An image state outside a metal in a pressing field and a parallel magnetic field

The image charge is 1, so v = 0.25/z. In atomic units H = −½ d²/dz² + V on the continuum z > 0, with a hard wall at 0 and V = −v + 0.001z + 0.000002z², for B = 0.002 and an orbit centred on the wall. Enclose E, the lowest level.

Bounds are rounded outwards (lower ones down, upper ones up), and coefficients so as to lower each tangent and raise the parabola. Gaps and percentages come from the printed numbers.

Since V ≥ −0.25/z, the Coulomb level with no nodes, n = 1, gives E ≥ −0.25²/(2·1²) = −1/32. V is convex in 1/z, so it lies above its tangent at z = 3.9, 0.00789 − 0.2655/z. Hence E ≥ 0.00789 − 0.2655²/(2·1²) ≥ −0.02736. V is concave in z², so it lies below the parabola −0.04697 + 0.0003781z² that touches at z = 7.4. Its frequency is ω = √0.0007562, so E ≤ −0.04697 + 1.5ω ≤ −0.00572.

The positive function ψ = z (z + 210)^(170.1) exp(−1.06z) has
  Hψ/ψ = V − 0.5618 + 0.25/z + 181.116/(z + 210) − 14381.955/(z + 210)².
Interval arithmetic shows that this exceeds −0.0257 everywhere, so by Barta's theorem E does too.
Some values, each from the unrounded v:
z | V | tangent | parabola | Hψ/ψ
0.2 | −1.25 | −1.32 | −0.0470 | −0.0255
0.5 | −0.499 | −0.523 | −0.0469 | −0.0255
1 | −0.249 | −0.258 | −0.0466 | −0.0255
3 | −0.0803 | −0.0806 | −0.0436 | −0.0255
4 | −0.0585 | −0.0585 | −0.0409 | −0.0255
5 | −0.0450 | −0.0452 | −0.0375 | −0.0255
8 | −0.0231 | −0.0253 | −0.0228 | −0.0255
10 | −0.0148 | −0.0187 | −0.00916 | −0.0255
30 | 0.0235 | −9.60e-4 | 0.293 | −0.0250

Temple's E ≥ ⟨H⟩ − variance/(ρ − ⟨H⟩) needs a floor ρ under all but one level. The tangent at z = 11, with n = 2, gives 0.02272 − 0.3764²/(2·2²) ≥ 0.00501. That is used as ρ. The trial φ = z (1 + 0.08z)exp(−0.33z) has Hφ = z (−0.02165 − 0.004356z)exp(−0.33z) + (V + 0.25/z)φ, so ⟨H⟩ ≈ 0.03722 − 0.06817 + 0.00540 + 0.00008 = −0.02547, the first term being kinetic, with variance 8.26e-7. Subtracting 8.26e-7/0.0305 gives E ≥ −0.02550.

Lehmann's and Ritz's bounds from z (1 + (α − 0.25)z)exp(−αz), with a geometric sequence of α chosen afresh in each row. The moments (uncertified) are Ritz's, and the variance is that of the mixture with the highest Temple bound. Gaps are relative to the last ⟨v⟩.
functions | first α | ratio | ⟨z⟩ | ⟨v⟩ | variance | lower | upper | gap/⟨v⟩ | seconds, given the α
1 | 0.33 | – | 5.41 | 0.0682 | 8.3e-7 | −0.025499 | −0.025471 | 4.1e-4 | 0.01
2 | 0.24 | 1.2 | 5.43 | 0.0676 | 5.3e-8 | −0.0254803 | −0.0254789 | 2.1e-5 | 0.02
3 | 0.24 | 1.3 | 5.43 | 0.0676 | 3.9e-9 | −0.02547937 | −0.02547923 | 2.1e-6 | 0.02
5 | 0.3 | 1.2 | 5.43 | 0.0676 | 4.8e-10 | −0.025479302 | −0.025479289 | 1.9e-7 | 0.02

So −0.025479302 ≤ E ≤ −0.025479289. Half of the variance comes from z < 2.2 with one function, and from z < 20 with 5. Relative to ⟨v⟩, the earlier lower bounds fall short of the best upper one by 8.5% (Coulomb), 2.8% (tangent) and 0.33% (Barta).

Varying B:
B | tangent | parabola | lower | upper
0.0007 | −0.02739 | −0.00581 | −0.025548 | −0.025547
0.0014 | −0.02738 | −0.00577 | −0.025519 | −0.025518
0.002 | −0.02736 | −0.00572 | −0.025480 | −0.025479
0.0028 | −0.02733 | −0.00561 | −0.025406 | −0.025405
0.0056 | −0.02717 | −0.00499 | −0.024962 | −0.024961